A lower bound worked in full for singlet thioformaldehyde (H₂CS) with C–S at 1.9 Å, (4e, 4o)

The model geometry, chosen for the singlet, is planar C2v, with these bond lengths in Å: C–S 1.61; each C–H 1.10. Angle: H1–C–H2 115°. From there C–S is set to 1.9 Å, the pieces moving rigidly. H is the Coulomb Hamiltonian of 4 electrons in the 4 natural orbitals of a ¹A₁ CASSCF/def2-SVP solution, with 10 inner orbitals (6 a₁, 1 b₁, 3 b₂) kept full.

Orbitals (C2v labels; main atomic weights):
1 (a₁): σ(C–S); S 3p 51%, C 2p 36%
2 (b₁): π(C–S); S 3p 59%, C 2p 41%
3 (b₁): π*(C–S); C 2p 59%, S 3p 41%
4 (a₁): σ*(C–S); S 3p 45%, C 2p 30%

With E_pq = Σ_σ a†_pσ a_qσ, and leaving out the constant energy of the nuclei and inner orbitals, H = Σ h_pq E_pq + ½ Σ (pq|rs)(E_pq E_rs − δ_qr E_ps). The integrals below, rounded to whole millihartrees (mEh), define this finite model, whose lower bounds say nothing about the continuum. Those not related to them by permutation symmetry are zero.
h₁₁ = −1843, h₂₂ = −1508, h₃₃ = −1386, h₄₄ = −1346, h₁₄ = 86, h₂₃ = −18
(11|11) = 516, (22|22) = 381, (33|33) = 422, (44|44) = 527, (11|22) = 396, (11|33) = 404, (11|44) = 507, (22|33) = 387, (22|44) = 404, (33|44) = 424
(12|12) = 29, (13|13) = 19, (14|14) = 142, (23|23) = 136, (24|24) = 22, (34|34) = 30
(11|14) = −55, (11|23) = 23, (12|13) = 10, (12|24) = −2, (12|34) = −26, (13|24) = −15, (13|34) = −13, (14|22) = −14, (14|23) = −109, (14|33) = −52, (14|44) = −59, (22|23) = −3, (23|33) = 42, (23|44) = 25, (24|34) = 4

Enclose its lowest singlet energy E by a trial state and a certificate short enough to check.

Energy bounds are rounded outwards (lower ones down, upper ones up), and floors on eigenvalues and the certificate's constant are rounded down. Gaps come from the printed energies.

The determinant Φ with occupations |2200⟩ has E₀ = 2h₁₁ + 2h₂₂ + (11|11) + (22|22) + 4(11|22) − 2(12|12) = −4279. These orthogonal functions have its spin:
E₃₂²Φ/2, with coupling to Φ (23|23) = 136, lies −2h₂₂ + 2h₃₃ − (22|22) + (33|33) − 4(11|22) + 4(11|33) + 2(12|12) − 2(13|13) = 337 above it
E₃₂E₄₁Φ, with squared norm 4 and coupling to Φ −2(13|24) + 4(14|23) = −406
E₄₁²Φ/2, with coupling to Φ (14|14) = 142
E₃₁²E₄₂²Φ/4, with coupling to Φ 0
On Φ and these, H − E₀ has the lower triangle [0; 136, 337; −406, −384, 3784; 142, 0, −384, 1051; 0, 142, −406, 136, 1400]. The coefficients 1, −0.28, 0.07, −0.11, 0.06 give E ≤ −4279 − 90.5309/1.1137 ≤ −4360.28. Full CI, which is numerically exact, gives E ≤ −4364.867, so the correlation energy E₀ − E is 85.867 mEh.

On 4 electrons, H is a sum over pairs of K = (h + h′)/3 + v, where h and h′ act on the pair's two electrons and v is their repulsion. A singlet has on average 3 singlet and 3 triplet pairs. Each costs at least K's lowest eigenvalue for its spin (the D condition). The normalized pair 11 has 2×(−1843)/3 + 516 = −712.7, and 12 has (−1843 − 1508)/3 + 396 ± 29. Here are K's blocks, as rounded lower triangles, each with a floor on its eigenvalues that was proved by exact elimination.
Singlet 11, 14, 22, 23, 33, 44: [−712.7; −37.2, −414.0; 29.0, −2.8, −624.3; 14.1, −41.0, −12.7, −441.7; 19.0, −18.4, 136.0, 50.9, −502.0; 142.0, −42.9, 22.0, 5.7, 30.0, −370.3] ≥ −769.8
Singlet 12, 13, 24, 34: [−692.0; 27.0, −653.3; 12.7, −135.0, −525.3; −124.0, −36.3, 23.0, −456.7] ≥ −763.4
Triplet 12, 13, 24, 34: [−750.0; 7.0, −691.3; −16.7, 83.0, −569.3; 94.0, 10.3, 15.0, −516.7] ≥ −787.1
Triplet 14, 23: [−698.0; −11.0, −713.7] ≥ −719.4
So E ≥ −3×769.8 − 3×787.1 = −4670.7, a gap of 356% of the correlation energy.

Holes give the Q condition. The full shell has the Fock elements F₁₁ = −1843 + 516 + 2×396 − 29 + 2×404 − 19 + 2×507 − 142 = 1097, F₂₂ = −1508 + 381 + 2×396 − 29 + 2×387 − 136 + 2×404 − 22 = 1060, F₃₃ = −1386 + 422 + 2×404 − 19 + 2×387 − 136 + 2×424 − 30 = 1281, F₄₄ = −1346 + 527 + 2×507 − 142 + 2×404 − 22 + 2×424 − 30 = 1657, F₁₄ = −145 and F₂₃ = 103, and the energy tr(h + F) = −988. Its 4 holes have −F for h and the same repulsion, and form 3 singlet and 3 triplet pairs.
Singlet 11, 14, 22, 23, 33, 44: [−215.3; −9.4, −269.0; 29.0, −2.8, −325.7; 14.1, −41.0, −52.8, −257.3; 19.0, −18.4, 136.0, 10.8, −432.0; 142.0, −15.1, 22.0, 5.7, 30.0, −577.7] ≥ −629.6
Singlet 12, 13, 24, 34: [−294.0; −1.3, −369.7; 32.3, −135.0, −479.7; −124.0, −16.7, −5.3, −525.3] ≥ −580.9
Triplet 12, 13, 24, 34: [−352.0; −21.3, −407.7; −36.3, 83.0, −523.7; 94.0, −9.3, −13.3, −585.3] ≥ −618.6
Triplet 14, 23: [−553.0; −11.0, −529.3] ≥ −557.4
So E ≥ −988 − 3×629.6 − 3×618.6 = −4732.6, a gap of 428%.

Subtracting squares first does better. Let γ_pq = ⟨E_pq⟩ and Γ_pq,rs = Σ_στ ⟨a†_pσ a†_qτ a_sτ a_rσ⟩ = Γ_qp,sr = Γ_rs,pq in a real state, so that ⟨H⟩ = Σ h_pq γ_pq + ½ Σ (pr|qs) Γ_pq,rs. ‖B‖² is ⟨B†B⟩ summed over any spin components, P†_pq = a†_p↑a†_q↓ + a†_q↑a†_p↓ (one term if p = q), and σ_pq = a†_p σ a_q with Pauli's matrices.
s₁ = ‖E₁₄ − 0.92E₂₃ − 0.44E₃₂ + 0.25E₄₁‖² = 0.0625γ₁₁ + 0.1936γ₂₂ + 0.8464γ₃₃ + γ₄₄ + 1.0625Γ₁₄,₄₁ + 1.04Γ₂₃,₃₂ + 0.5Γ₁₁,₄₄ − 1.34Γ₁₂,₄₃ − 2.06Γ₁₃,₄₂ + 0.8096Γ₂₂,₃₃
s₂ = ‖σ₄₄ + 0.8σ₁₁ + 0.52σ₃₃‖² = 1.92γ₁₁ + 0.8112γ₃₃ + 3γ₄₄ − 1.92Γ₁₁,₁₁ − 0.832Γ₁₃,₁₃ − 1.664Γ₁₃,₃₁ − 1.6Γ₁₄,₁₄ − 3.2Γ₁₄,₄₁ − 0.8112Γ₃₃,₃₃ − 1.04Γ₃₄,₃₄ − 2.08Γ₃₄,₄₃ − 3Γ₄₄,₄₄
s₃ = ‖P†₁₁ − 0.46P†₁₄ + 0.19P†₄₄ + 0.12P†₂₃‖² = 1.4881 − 1.2116γ₁₁ − 0.0144γ₂₂ − 0.0144γ₃₃ − 0.2477γ₄₄ + 1.0948γ₁₄ + 0.5Γ₁₁,₁₁ + 0.2116Γ₁₄,₁₄ + 0.2116Γ₁₄,₄₁ + 0.0144Γ₂₃,₂₃ + 0.0144Γ₂₃,₃₂ + 0.01805Γ₄₄,₄₄ − 0.92Γ₁₁,₁₄ + 0.24Γ₁₁,₂₃ + 0.19Γ₁₁,₄₄ − 0.1104Γ₁₄,₂₃ − 0.1104Γ₁₄,₃₂ − 0.1748Γ₁₄,₄₄ + 0.0456Γ₂₃,₄₄
s₄ = ‖P†₁₁ + 0.7P†₂₂ + 0.29P†₃₃ + 0.17P†₄₄‖² = 1.603 − γ₁₁ − 0.49γ₂₂ − 0.0841γ₃₃ − 0.0289γ₄₄ + 0.5Γ₁₁,₁₁ + 0.245Γ₂₂,₂₂ + 0.04205Γ₃₃,₃₃ + 0.01445Γ₄₄,₄₄ + 0.7Γ₁₁,₂₂ + 0.29Γ₁₁,₃₃ + 0.17Γ₁₁,₄₄ + 0.203Γ₂₂,₃₃ + 0.119Γ₂₂,₄₄ + 0.0493Γ₃₃,₄₄
s₅ = ‖E₁₄ − 0.17E₃₂ − 0.16E₃₃ + 0.13E₄₁‖² = 0.0169γ₁₁ + 0.0289γ₂₂ + 0.0256γ₃₃ + γ₄₄ + 0.0544γ₂₃ + 1.0169Γ₁₄,₄₁ + 0.0289Γ₂₃,₃₂ + 0.0256Γ₃₃,₃₃ + 0.26Γ₁₁,₄₄ − 0.34Γ₁₂,₄₃ − 0.0442Γ₁₃,₄₂ − 0.3616Γ₁₃,₄₃ + 0.0544Γ₂₃,₃₃
s₆ = ‖P†₂₂ − 0.4P†₂₃ + 0.27P†₃₃‖² = 1.3929 − 1.16γ₂₂ − 0.2329γ₃₃ + 1.016γ₂₃ + 0.5Γ₂₂,₂₂ + 0.16Γ₂₃,₂₃ + 0.16Γ₂₃,₃₂ + 0.03645Γ₃₃,₃₃ − 0.8Γ₂₂,₂₃ + 0.27Γ₂₂,₃₃ − 0.216Γ₂₃,₃₃
s₇ = ‖E₁₃ + 0.24E₁₂ − 0.07E₄₃‖² = 0.0576γ₂₂ + 1.0049γ₃₃ + 0.48γ₂₃ + 0.0576Γ₁₂,₂₁ + Γ₁₃,₃₁ + 0.0049Γ₃₄,₄₃ + 0.48Γ₁₂,₃₁ − 0.0336Γ₁₃,₂₄ − 0.14Γ₁₃,₃₄
s₈ = ‖E₁₂ − 0.66E₄₃ − 0.28E₁₃‖² = γ₂₂ + 0.514γ₃₃ − 0.56γ₂₃ + Γ₁₂,₂₁ + 0.0784Γ₁₃,₃₁ + 0.4356Γ₃₄,₄₃ − 0.56Γ₁₂,₃₁ − 1.32Γ₁₃,₂₄ + 0.3696Γ₁₃,₃₄

In ⟨H⟩ − 105s₁ − 25s₂ − 78s₃ − 36s₄ − 140s₅ − 58.9s₆ − 57.9s₇ − 21.4s₈, these coefficients change:
constant: −1.4881×78 − 1.603×36 − 1.3929×58.9 ≥ −255.83
γ₁₁: −1843 − 0.0625×105 − 1.92×25 + 1.2116×78 + 36 − 0.0169×140 ≈ −1769.42
γ₂₂: −1508 − 0.1936×105 + 0.0144×78 + 0.49×36 − 0.0289×140 + 1.16×58.9 − 0.0576×57.9 − 21.4 ≈ −1470.02
γ₃₃: −1386 − 0.8464×105 − 0.8112×25 + 0.0144×78 + 0.0841×36 − 0.0256×140 + 0.2329×58.9 − 1.0049×57.9 − 0.514×21.4 ≈ −1550.05
γ₄₄: −1346 − 105 − 3×25 + 0.2477×78 + 0.0289×36 − 140 ≈ −1645.64
γ₁₄: 172 − 1.0948×78 ≈ 86.61
γ₂₃: −36 − 0.0544×140 − 1.016×58.9 − 0.48×57.9 + 0.56×21.4 ≈ −119.27
Γ₁₁,₁₁: 258 + 1.92×25 − 0.5×78 − 0.5×36 = 249
Γ₁₂,₂₁: 29 − 0.0576×57.9 − 21.4 ≈ 4.26
Γ₁₃,₁₃: 404 + 0.832×25 = 424.8
Γ₁₃,₃₁: 19 + 1.664×25 − 57.9 − 0.0784×21.4 ≈ 1.02
Γ₁₄,₁₄: 507 + 1.6×25 − 0.2116×78 ≈ 530.5
Γ₁₄,₄₁: 142 − 1.0625×105 + 3.2×25 − 0.2116×78 − 1.0169×140 ≈ −48.43
Γ₂₂,₂₂: 190.5 − 0.245×36 − 0.5×58.9 = 152.23
Γ₂₃,₂₃: 387 − 0.0144×78 − 0.16×58.9 ≈ 376.45
Γ₂₃,₃₂: 136 − 1.04×105 − 0.0144×78 − 0.0289×140 − 0.16×58.9 ≈ 12.21
Γ₃₃,₃₃: 211 + 0.8112×25 − 0.04205×36 − 0.0256×140 − 0.03645×58.9 ≈ 224.04
Γ₃₄,₃₄: 424 + 1.04×25 = 450
Γ₃₄,₄₃: 30 + 2.08×25 − 0.0049×57.9 − 0.4356×21.4 ≈ 72.39
Γ₄₄,₄₄: 263.5 + 3×25 − 0.01805×78 − 0.01445×36 ≈ 336.57
Γ₁₁,₁₄: −110 + 0.92×78 = −38.24
Γ₁₁,₂₂: 29 − 0.7×36 = 3.8
Γ₁₁,₂₃: 20 − 0.24×78 = 1.28
Γ₁₁,₃₃: 19 − 0.29×36 = 8.56
Γ₁₁,₄₄: 142 − 0.5×105 − 0.19×78 − 0.17×36 − 0.26×140 = 32.16
Γ₁₂,₃₁: 20 − 0.48×57.9 + 0.56×21.4 ≈ 4.19
Γ₁₂,₄₃: −218 + 1.34×105 + 0.34×140 = −29.7
Γ₁₃,₂₄: −52 + 0.0336×57.9 + 1.32×21.4 ≈ −21.81
Γ₁₃,₃₄: −26 + 0.14×57.9 − 0.3696×21.4 ≈ −25.8
Γ₁₃,₄₂: −218 + 2.06×105 + 0.0442×140 ≈ 4.49
Γ₁₃,₄₃: −104 + 0.3616×140 ≈ −53.38
Γ₁₄,₂₃: −52 + 0.1104×78 ≈ −43.39
Γ₁₄,₃₂: −30 + 0.1104×78 ≈ −21.39
Γ₁₄,₄₄: −118 + 0.1748×78 ≈ −104.37
Γ₂₂,₂₃: −6 + 0.8×58.9 = 41.12
Γ₂₂,₃₃: 136 − 0.8096×105 − 0.203×36 − 0.27×58.9 ≈ 27.78
Γ₂₂,₄₄: 22 − 0.119×36 ≈ 17.72
Γ₂₃,₃₃: 84 − 0.0544×140 + 0.216×58.9 ≈ 89.11
Γ₂₃,₄₄: 8 − 0.0456×78 ≈ 4.44
Γ₃₃,₄₄: 30 − 0.0493×36 ≈ 28.23
Sharing each, unrounded, among its equal moments gives new integrals, and a new K.
Singlet 11, 14, 22, 23, 33, 44: [−681.62; −6.63, −656.29; 3.80, −2.83, −675.55; 0.91, −32.39, 0.96, −618.03; 8.56, −18.38, 27.78, 34.90, −585.30; 32.16, −53.38, 17.72, 3.14, 28.23, −423.95] ≥ −685.88
Singlet 12, 13, 24, 34: [−679.55; 5.22, −680.67; −1.57, −8.66, −612.55; −29.85, −25.16, 9.12, −542.84] ≥ −685.79
Triplet 12, 13, 24, 34: [−688.08; 1.03, −682.71; −2.43, −13.15, −656.55; −0.15, −0.65, 1.12, −687.62] ≥ −688.28
Triplet 14, 23: [−559.43; −11.00, −642.44] ≥ −643.88
So E ≥ −255.83 − 3×685.88 − 3×688.28 = −4378.31, a gap of 16%, and with the short trial state −4378.31 ≤ E ≤ −4360.28.

What each square buys, with the weights optimized afresh each time:
square | E ≥ with those up to it | E ≥ with all but it
s₁ | −4536.1 | −4557.1
s₂ | −4488.9 | −4445.3
s₃ | −4454.1 | −4423.7
s₄ | −4439.0 | −4420.4
s₅ | −4419.8 | −4414.2
s₆ | −4409.7 | −4417.4
s₇ | −4384.5 | −4409.7
s₈ | −4378.0 | −4384.5

A semidefinite program over all squares of aa, a†a† and a†a (DQG) certifies −4368.53 (a gap of 4.3%, in 0.04 s). Adding T1 and T2′, the sums of two squares of cubic operators whose three-electron terms cancel, gives −4365.189 (a gap of 0.37%, in 0.09 s).